Cluster expansion of a lattice gas on the body-centred tetragonal lattice: how to share the energy among clusters

The infinite body-centred tetragonal lattice consists of the integer points (x, y, z) with all three coordinates even or all odd, with metric R² = x² + y² + 3z². Each site has an occupation n = 0 or 1, and H = Σ V nᵢnⱼ + Σ W nᵢnⱼnₖ − Σ μ nᵢ, counting each pair once, with couplings labelled by symmetry class. W acts on every image of the triangle (0,0,0), (2,0,0), (1,1,1) (8 per site).

class | R² | example | pairs per site
1 | 4 | (0,0,0) to (2,0,0) | 2
2 | 5 | (0,0,0) to (1,1,1) | 4

Bound the ground-state energy per site, E₀, for (V₁, V₂, W, μ) = (4, −3, 1, 13), (3, 1, 1, 18) and (−8, 1, 3, 27).

With spatial averages θ = ⟨n⟩, P = ⟨nᵢnⱼ⟩ and T = ⟨nᵢnⱼnₖ⟩, the energy per site is E = 2V₁P₁ + 4V₂P₂ + 8WT − μθ. If a cluster's energy ε averages to E over its symmetry images, then E₀ ≥ min ε. Equal shares divide each coefficient by the number of such terms in the cluster. Optimized shares, from a linear program, move weight between terms that are congruent under the lattice's symmetries. Consistent marginals also allow differences of congruent products that are not in H, which average to zero too. Every bound is checked exactly on all states. The clusters need not be nested, and a site's letter also stands for its value.

sites | cluster | terms in θ, P₁, P₂, T | states up to symmetry
6 | a (1,1,−1), b (0,0,0), c (2,0,0), d (0,2,0), e (2,2,0), f (1,1,1) | 6, 4, 8, 8 | 18
9 | a (0,−2,0), b (−2,0,0), c (0,0,0), d (2,0,0), e (0,2,0), f (−1,−1,1), g (1,−1,1), k (−1,1,1), l (1,1,1) | 9, 8, 12, 16 | 102
10 | a (0,−2,0), b (−2,0,0), c (0,0,0), d (2,0,0), e (0,2,0), f (−1,−1,1), g (1,−1,1), k (−1,1,1), l (1,1,1), m (0,0,2) | 10, 8, 16, 20 | 204
13 | a (0,0,0), b (2,0,0), c (0,2,0), d (2,2,0), e (1,−1,1), f (−1,1,1), g (1,1,1), k (3,1,1), l (1,3,1), m (0,0,2), o (2,0,2), p (0,2,2), r (2,2,2) | 13, 12, 24, 32 | 708

The 6-site cluster can be checked by hand. The table below lists its states up to symmetry, with their sums of the terms in θ, P₁, P₂, T, and their energies.
For (4, −3, 1, 13), equal shares for (θ, P₁, P₂, T) are (−13/6, 2, −3/2, 1), which gives ε₁ ≥ −44/3. Adding (14/3)(a + f) − (7/3)(b + c + d + e), which averages to 0, gives ε₁′ ≥ −10.
For (3, 1, 1, 18), equal shares are (−3, 3/2, 1/2, 1), which gives ε₂ ≥ −10. Adding (4/3)(a + f) − (2/3)(b + c + d + e), which averages to 0, gives ε₂′ ≥ −26/3.
For (−8, 1, 3, 27), equal shares are (−9/2, −4, 1/2, 3), which gives ε₃ ≥ −34. Adding −6(a + f) + 3(b + c + d + e), which averages to 0, gives ε₃′ ≥ −22.

abcdef | sums of its terms | 6ε₁ | 2ε₁′ | 2ε₂ | 6ε₂′ | 2ε₃ | 2ε₃′
000000 | 0, 0, 0, 0 | 0 | 0 | 0 | 0 | 0 | 0
000001 | 1, 0, 0, 0 | −13 | 5 | −6 | −10 | −9 | −21
000010 | 1, 0, 0, 0 | −13 | −9 | −6 | −22 | −9 | −3
000011 | 2, 0, 1, 0 | −35 | −7 | −11 | −29 | −17 | −23
000110 | 2, 1, 0, 0 | −14 | −14 | −9 | −35 | −26 | −14
000111 | 3, 1, 2, 1 | −39 | −13 | −11 | −33 | −27 | −27
001100 | 2, 0, 0, 0 | −26 | −18 | −12 | −44 | −18 | −6
001101 | 3, 0, 2, 0 | −57 | −19 | −16 | −48 | −25 | −25
001110 | 3, 2, 0, 0 | −15 | −19 | −12 | −48 | −43 | −25
001111 | 4, 2, 3, 2 | −43 | −19 | −11 | −37 | −37 | −31
011110 | 4, 4, 0, 0 | −4 | −20 | −12 | −52 | −68 | −44
011111 | 5, 4, 4, 4 | −29 | −19 | −6 | −26 | −49 | −37
100001 | 2, 0, 0, 0 | −26 | 10 | −12 | −20 | −18 | −42
100011 | 3, 0, 2, 0 | −57 | −5 | −16 | −36 | −25 | −43
100111 | 4, 1, 4, 2 | −64 | −12 | −13 | −31 | −28 | −40
101101 | 4, 0, 4, 0 | −88 | −20 | −20 | −52 | −32 | −44
101111 | 5, 2, 6, 4 | −71 | −19 | −10 | −26 | −31 | −37
111111 | 6, 4, 8, 8 | −54 | −18 | 0 | 0 | −30 | −30

For (4, −3, 1, 13), take vacancies only where x + y + z ≡ 0 mod 4 (4-site cell, space group I4/mmm). Its moments (θ, P₁, P₂, T) are (3/4, 1/2, 1/2, 1/4), so E₀ ≤ −39/4. The table gives a lowest state of each cluster under equal shares, and its lower bounds. Gaps, in brackets, are relative to the ordering energy (a uniformly random configuration’s energy minus this one’s), −13/2 + 39/4 = 13/4. Consistent marginals gain nothing over optimized shares on these clusters.

sites | lowest state | equal | optimized
6 | 101101 | −44/3 (151%) | −10 (7.7%)
9 | 110111111 | −122/9 (117%) | −39/4
10 | 1101101101 | −68/5 (118%) | −39/4
13 | 1111110111111 | −38/3 (90%) | −39/4

So E₀ = −39/4. On 6 sites equal shares pick 101101, which, averaged over the cluster's symmetries, gives ⟨b⟩ = 1/2 but ⟨a⟩ = 1, although these are congruent.

For (3, 1, 1, 18), take particles only where x − y ≡ 0 mod 4 (2-site cell, space group Cmmm). Its moments are (1/2, 0, 1/4, 0), so E₀ ≤ −8. Gaps, in brackets, are relative to the ordering energy, −11/2 + 8 = 5/2. Consistent marginals gain nothing over optimized shares on these clusters.

sites | lowest state | equal | optimized
6 | 101101 | −10 (80%) | −26/3 (27%)
9 | 110110110 | −32/3 (107%) | −8
10 | 1101101101 | −111/10 (124%) | −8
13 | 0110110110110 | −380/39 (70%) | −8

So E₀ = −8.

For (−8, 1, 3, 27), take particles only where x ≡ 0 mod 2 (2-site cell, space group P4/mmm). Its moments are (1/2, 1/2, 0, 0), so E₀ ≤ −43/2. Gaps, in brackets, are relative to the ordering energy, −27/2 + 43/2 = 8. Consistent marginals gain nothing over optimized shares on these clusters.

sites | lowest state | equal | optimized
6 | 011110 | −34 (156%) | −22 (6.3%)
9 | 110111111 | −70/3 (23%) | −43/2
10 | 1111100001 | −121/5 (34%) | −43/2
13 | 1111000001111 | −1064/39 (72%) | −43/2

So E₀ = −43/2.

The linear programs for the two largest clusters took 0.09 s on 10 sites and 0.3 s on 13 sites.